Moment hierarchy for the mixed-field Ising antiferromagnet on a 1/3-depleted body-centred cubic lattice, J = (1, 0.4, 0.4), g = 2.5, h = 1.2

Spins 1/2 with Pauli matrices X, Y, Z sit on an infinite body-centred cubic lattice with 1/3 of its sites removed. Its 3D cell has four sites (A1, A2, B, C), and B(0,−1,0) is B shifted by (0,−1,0) cells. Each cell's ten bonds form three symmetry classes:
class 1, J₁ = 1: A1–B, A1–B(0,−1,0), A2–B, A2–B(0,−1,0) (making one-dimensional strands)
class 2, J₂ = 0.4: A1–C, A1–C(−1,0,0), A2–C, A2–C(−1,0,0) (making one-dimensional strands)
class 3, J₃ = 0.4: A1–A2(0,0,−1), A1–A2(−1,0,−1) (making chains)
H = Σ J ZᵢZⱼ − h Σ Xᵢ − g Σ Zᵢ counts each bond once, with g = 2.5 and h = 1.2. Bound the ground-state energy per site, e.

Bounds and proved ranges are rounded outwards (lower ends down, upper ends up). Gaps and percentages come from the printed numbers.

Let z₁, z₂, z₃ be the means of ⟨ZZ⟩ over each class, x(A), x(B), x(C) those of ⟨X⟩ over each letter's sites and m(A), m(B), m(C) those of ⟨Z⟩ over each letter's sites. Then e = z₁ + 0.4 z₂ + 0.2 z₃ − 0.6 x(A) − 0.3 x(B) − 0.3 x(C) − 1.25 m(A) − 0.625 m(B) − 0.625 m(C). Squares give a first bound. Products are symmetrized, so that anticommuting strings cancel, and a string outside H is bounded by ±1.
Call A1 site 0 and B, B(0,−1,0), C, C(−1,0,0), A2(0,0,−1), A2(−1,0,−1) sites 1 to 6, with T₁ = Z₀Z₁+Z₀Z₂, T₂ = Z₀Z₃+Z₀Z₄, T₃ = Z₀Z₅+Z₀Z₆, T₄ = X₀ and T₅ = Z₀. For V = −1.69 − 0.51 T₁ − 0.16 T₃ + T₄ + 0.94 T₅,
  0 ≤ V² = 2.8561 + 1.7238 T₁ + 0.5408 T₃ − 3.38 T₄ − 3.1772 T₅ + 0.2601 T₁² + 0.1632 T₁T₃ − 1.02 T₁T₄ − 0.9588 T₁T₅ + 0.0256 T₃² − 0.32 T₃T₄ − 0.3008 T₃T₅ + T₄² + 1.88 T₄T₅ + 0.8836 T₅².
On average T₁ = 2z₁, T₃ = 2z₃, T₄ = x(A), T₅ = m(A), T₁² ≤ 4, T₁T₃ ≤ 4, T₁T₄ = 0, T₁T₅ = 2m(B), T₃² ≤ 4, T₃T₄ = 0, T₃T₅ = 2m(A), T₄² = 1, T₄T₅ = 0 and T₅² = 1, so 3.4476 z₁ + 1.0816 z₃ − 3.38 x(A) − 3.7788 m(A) − 1.9176 m(B) ≥ −6.5353.
Call B site 0 and A1, A2, A1(0,1,0), A2(0,1,0) sites 1 to 4, with T₁ = Z₀Z₁+Z₀Z₂+Z₀Z₃+Z₀Z₄, T₂ = X₀ and T₃ = Z₀. For V = −1.71 − 0.33 T₁ + T₂ + 0.96 T₃,
  0 ≤ V² = 2.9241 + 1.1286 T₁ − 3.42 T₂ − 3.2832 T₃ + 0.1089 T₁² − 0.66 T₁T₂ − 0.6336 T₁T₃ + T₂² + 1.92 T₂T₃ + 0.9216 T₃².
On average T₁ = 4z₁, T₂ = x(B), T₃ = m(B), T₁² ≤ 16, T₁T₂ = 0, T₁T₃ = 4m(A), T₂² = 1, T₂T₃ = 0 and T₃² = 1, so 4.5144 z₁ − 3.42 x(B) − 2.5344 m(A) − 3.2832 m(B) ≥ −6.5881.
Call C site 0 and A1, A2, A1(1,0,0), A2(1,0,0) sites 1 to 4, with T₁ = Z₀Z₁+Z₀Z₂+Z₀Z₃+Z₀Z₄, T₂ = X₀ and T₃ = Z₀. For V = −1.12 − 0.16 T₁ + 0.48 T₂ + T₃,
  0 ≤ V² = 1.2544 + 0.3584 T₁ − 1.0752 T₂ − 2.24 T₃ + 0.0256 T₁² − 0.1536 T₁T₂ − 0.32 T₁T₃ + 0.2304 T₂² + 0.96 T₂T₃ + T₃².
On average T₁ = 4z₂, T₂ = x(C), T₃ = m(C), T₁² ≤ 16, T₁T₂ = 0, T₁T₃ = 4m(A), T₂² = 1, T₂T₃ = 0 and T₃² = 1, so 1.4336 z₂ − 1.0752 x(C) − 1.28 m(A) − 2.24 m(C) ≥ −2.8944.
Multiplying by 0.1775, 0.08595 and 0.279 and adding gives e ≥ −2.53381 + R, with the remainder R = 0.00004 z₁ + 0.00003 z₂ + 0.00802 z₃ − 0.00005 x(A) − 0.00606 x(B) − 0.00002 x(C) − 0.00432 m(A) − 0.00244 m(B) − 0.00004 m(C) (rounded away from zero). Since z₁ ≥ −1, z₂ ≥ −1, z₃ ≥ −1, x(A) ≤ 1, x(B) ≤ 1, x(C) ≤ 1, m(A) ≤ 1, m(B) ≤ 1 and m(C) ≤ 1, R ≥ −0.02102. So e ≥ −2.5549.

Any state bounds e from above. These repeat a unit along the given cell vectors, perhaps with commuting or disjoint gates on top, so that interval arithmetic can evaluate them on the infinite lattice.
optimized unit | repeated by | e ≤
eight unentangled spins | (1,0,2) (1,0,0) (0,1,0) | −2.1701
eight spins with 20 commuting gates exp(−iθSᶻSᶻ), one a bond, in local axes | (1,0,2) (1,0,0) (0,1,0) | −2.1754
one 16-site cluster | (1,1,0) (1,0,2) (1,−1,0) | −2.1738
one 16-site cluster joined by four 4-site gates | (1,1,0) (1,0,2) (1,−1,0) | −2.1755

The matrix ⟨P†Q⟩ over any list of operators is positive semidefinite in every state. A ground state averaged over symmetries keeps its energy, so entries can be equated under translations and 8 point operations, and many vanish or coincide by spin symmetries and time reversal. Optimizing over the remaining entries, or moments, is a semidefinite program, whose dual certificate is verified in interval arithmetic. Lists are centred on A1, B and C, with 1 included, and reach is the sum of an operator's sites' distances from the centre, in bonds. For example, with A1, B, C, A2(0,0,−1) as sites 0 to 3, the matrix's real part includes
P \ Q | Z₀ | Z₁ | Z₂ | Z₃ | iY₀
Z₀ | 1 | z₁ | z₂ | z₃ | x(A)
Z₁ | z₁ | 1 | ⟨Z₁Z₂⟩ | ⟨Z₁Z₃⟩ | 0
Z₂ | z₂ | ⟨Z₁Z₂⟩ | 1 | ⟨Z₂Z₃⟩ | 0
Z₃ | z₃ | ⟨Z₁Z₃⟩ | ⟨Z₂Z₃⟩ | 1 | 0
iY₀ | x(A) | 0 | 0 | 0 | 1

rung | operators added (how many at each centre) | moments | e ≥ | relative gap to −2.1755 | seconds
1 | X, Y, Z to reach 1 (21+15+15); H's own bond strings to reach 1 (6+4+4) | 98 | −2.2360 | 2.8% | <0.1
2 | X, Y, Z to reach 2 (69+57+51); H's own bond strings to reach 3 (28+24+24) | 628 | −2.2110 | 1.6% | 0.5
3 | other Pauli strings on bonds to reach 1 (48+32+32) | 1386 | −2.1875 | 0.55% | 2
4 | X, Y, Z to reach 3 (171+165+147); H's own bond strings to reach 5 (88+76+64) | 4049 | −2.1836 | 0.37% | 26

Starting from rung 3's −2.1875, each group of operators is either dropped or extended by one shell, and the extensions' gains were used to choose rung 4:
operators | e ≥ if dropped | next reach (how many) | moments | e ≥ if extended
X, Y, Z | −2.2056 | 3 (171+165+147) | 2941 | −2.1839
H's own bond strings | −2.1884 | 5 (88+76+64) | 2390 | −2.1860
other Pauli strings on bonds | −2.2110 | not run | – | –
Dropping other Pauli strings on bonds costs most, 0.0235 or 196% of that rung's gap. Of the extensions that were run, that of X, Y, Z gains most, 0.0036 or 30% of that rung's gap.

Rung 4 raises the −2.5549 worked out above to −2.1836, with a separate certificate that isn't printed. So −2.1836 ≤ e ≤ −2.1755, which is 0.0054 to 0.0135 below the unentangled state's −2.1701. Diagonalizing 16 sites with periods (1,1,0) (1,0,2) (1,−1,0) gives an uncertified −2.1782. Minimizing and maximizing a mean under rung 3 and e ≤ −2.1755 bounds it too.
symmetry-averaged mean | rung 4, uncertified | best trial state | proved range
z₁ | −0.619 | −0.639 | −0.762 to −0.426
z₂ | 0.020 | 0.010 | −0.156 to 0.196
z₃ | −0.546 | −0.571 | not run
x(A) | 0.571 | 0.554 | not run
x(B) | 0.506 | 0.479 | not run
x(C) | 0.556 | 0.554 | not run
m(A) | 0.184 | 0.172 | not run
m(B) | 0.131 | 0.125 | not run
m(C) | 0.785 | 0.787 | 0.624 to 0.908
ZZ on A1–A2 (2 steps) | 0.628 | not run | 0.417 to 0.775
ZZ on A1–C(−1,0,−1) (2 steps) | 0.260 | not run | 0.128 to 0.419
ZZ on A1–A1(0,0,1) (3 steps) | −0.531 | not run | −0.742 to −0.223
ZZ on A1–B(1,0,0) (3 steps) | −0.580 | not run | not run
ZZ on A1–C(−1,1,−1) (4 steps) | 0.258 | not run | not run

At other values of g, rung 3 and a state with commuting gates, its repeating unit and angles chosen afresh for each row, give these bounds, beside some of the rung's uncertified means:
g | e ≥ | e ≤ | relative gap | m(A) | m(B) | m(C) | ZZ on A1–A2
1 | −1.8941 | −1.8888 | 0.28% | 0.03 | 0.03 | 0.25 | 0.84
1.5 | −1.9529 | −1.9464 | 0.33% | 0.06 | 0.05 | 0.45 | 0.80
2 | −2.0492 | −2.0407 | 0.42% | 0.10 | 0.08 | 0.65 | 0.73
3 | −2.3783 | −2.3592 | 0.81% | 0.36 | 0.22 | 0.86 | 0.48
3.5 | −2.6439 | −2.6245 | 0.74% | 0.59 | 0.36 | 0.89 | 0.46
4.5 | −3.3549 | −3.3528 | 0.063% | 0.78 | 0.67 | 0.94 | 0.62